A strict-correlation bound on the ground state of four electrons hopping on 10 sites of a triangular lattice

A finite lattice model has four spin-polarized electrons, at most one per site. Along two unit vectors at 60°, the sites are A (3,0), B (2,1), C (3,1), D (1,2), E (0,3), F (1,3), G (2,3), H (1,4), J (2,4), K (1,5):

     A
    B C
   D
  E F G
     H J
      K

The Coulomb pair energy 100/r is rounded to w = 100, 58, 50, 38, 33, 29, 28, 23 at squared distances r² = 1, 3, 4, 7, 9, 12, 13, 19. An attraction −w to each of B, J and K (−140 on the site itself) gives the rounded site energies v = A −151, B −201, C −167, D −171, E −126, F −166, G −208, H −238, J −273, K −268. With n_i counting the particles on site i, the Hamiltonian is Ĥ = T + Σ v_i n_i + W, where W is the total repulsion and T hops with amplitude −t = −30 along the bonds AB, AC, BC, BD, DE, DF, EF, FG, FH, GH, GJ, HJ, HK, JK. E₀ is its lowest eigenvalue.

Bounds are rounded outwards (lower ones down, upper ones up). Gaps come from the printed numbers.

The pair energies are
    B   C   D   E   F   G   H   J   K
A 100 100  50  33  38  38  29  28  23
B     100 100  50  58  50  38  33  28
C          58  38  50  58  38  38  29
D             100 100  58  50  38  33
E                 100  50  58  38  38
F                     100 100  58  50
G                         100 100  58
H                             100 100
J                                 100

Upper bounds. Without hopping, the best configuration (list of occupied sites) is ADJK, with repulsion 50 + 28 + 23 + 38 + 33 + 100 = 272 and site energy −863, so E₀ ≤ −591. A trial vector from diagonalizing 210 states gives E₀ ≤ −738.25, with ⟨n⟩ = A 0.34, B 0.41, C 0.28, D 0.42, E 0.24, F 0.27, G 0.22, H 0.18, J 0.68, K 0.97 (rounding makes them total 4.01). Gaps are relative to the 147.25 that hopping gains.

Lower bounds. For any potential u, Ĥ = (T + Σ (v_i + u_i) n_i) + (W − Σ u_i n_i). The first part describes free fermions, and is at least the sum of its lowest filled levels, which are rounded down here. The second is classical, and is at least its minimum over the 210 configurations.
1. Take u = 0. The filled levels sum to −334.79 − 255.67 − 247.29 − 236.66 = −1074.41. The classical minimum is 240, at AEGK. So E₀ ≥ −834.41 (gap 65%).
2. Take u = −v, which leaves bare hopping. The filled levels sum to −93.57 − 68.27 − 48.87 − 6.67 = −217.38. The classical minimum is 272 − 863 = −591, at ADJK. So E₀ ≥ −808.38 (gap 48%).
3. Take the mean field of the trial occupations, Σ_{j≠i} w_ij ⟨n_j⟩, rounded and shifted: u = (0, 36, 33, 42, 33, 82, 92, 122, 48, 0). The filled levels sum to −296.05 − 220.96 − 217.58 − 173.81 = −908.40. The classical minimum is 308 − 247 = 61, at AEGH. So E₀ ≥ −847.40 (gap 74%).
4. Maximize over u, which is Kohn–Sham theory with the strictly correlated functional, and round: u = (11, 45, 35, 20, 0, 41, 75, 99, 87, 76). The filled levels sum to −251.27 − 216.84 − 192.91 − 170.48 = −831.50. The classical minimum is 260 − 182 = 78, at ADGK (tied with ADHJ, ADJK, AEGK, BCHK, BEGK, BFJK, CDHK and CDJK). So E₀ ≥ −753.50 (gap 10%).

Before u is rounded, mixtures of the free ground states and of the classical minima share one density, A 0.30, B 0.45, C 0.25, D 0.45, E 0.23, F 0.31, G 0.31, H 0.22, J 0.55, K 0.92 (uncertified; rounding makes them total 3.99). The determinant of the filled levels is itself a trial state, with energy at most −732.0. The gap of 15.25 has two sources: the trial vector lies 3.55 above step 4's sum of levels and 11.70 above its classical minimum. Eight of the vector's likeliest configurations are
configuration | repulsion W | Σu | W − Σu above its minimum | probability
ADJK | 50 + 28 + 23 + 38 + 33 + 100 = 272 | 194 | 0 | 0.092
BFJK | 58 + 33 + 28 + 58 + 50 + 100 = 327 | 249 | 0 | 0.087
BDJK | 100 + 33 + 28 + 38 + 33 + 100 = 332 | 228 | 26 | 0.077
CDJK | 58 + 38 + 29 + 38 + 33 + 100 = 296 | 218 | 0 | 0.075
BEJK | 50 + 33 + 28 + 38 + 38 + 100 = 287 | 208 | 1 | 0.063
AFJK | 38 + 28 + 23 + 58 + 50 + 100 = 297 | 215 | 4 | 0.058
CFJK | 50 + 38 + 29 + 58 + 50 + 100 = 325 | 239 | 8 | 0.046
AEJK | 33 + 28 + 23 + 38 + 38 + 100 = 260 | 174 | 8 | 0.043

Changing the hopping, with u optimized anew and each gap relative to that hopping's gain:
t | E₀ ≥, with u = 0 | E₀ ≥, best u | E₀ ≤ | gap
2 | −747.2 | −594.95 | −592.93 | 105%
5 | −747.9 | −607.63 | −602.05 | 50%
20 | −788.8 | −689.86 | −678.18 | 13%
30 | −834.5 | −753.50 | −738.25 | 10%
50 | −949.5 | −888.68 | −868.19 | 7.4%
200 | −2013.9 | −1953.61 | −1931.98 | 1.6%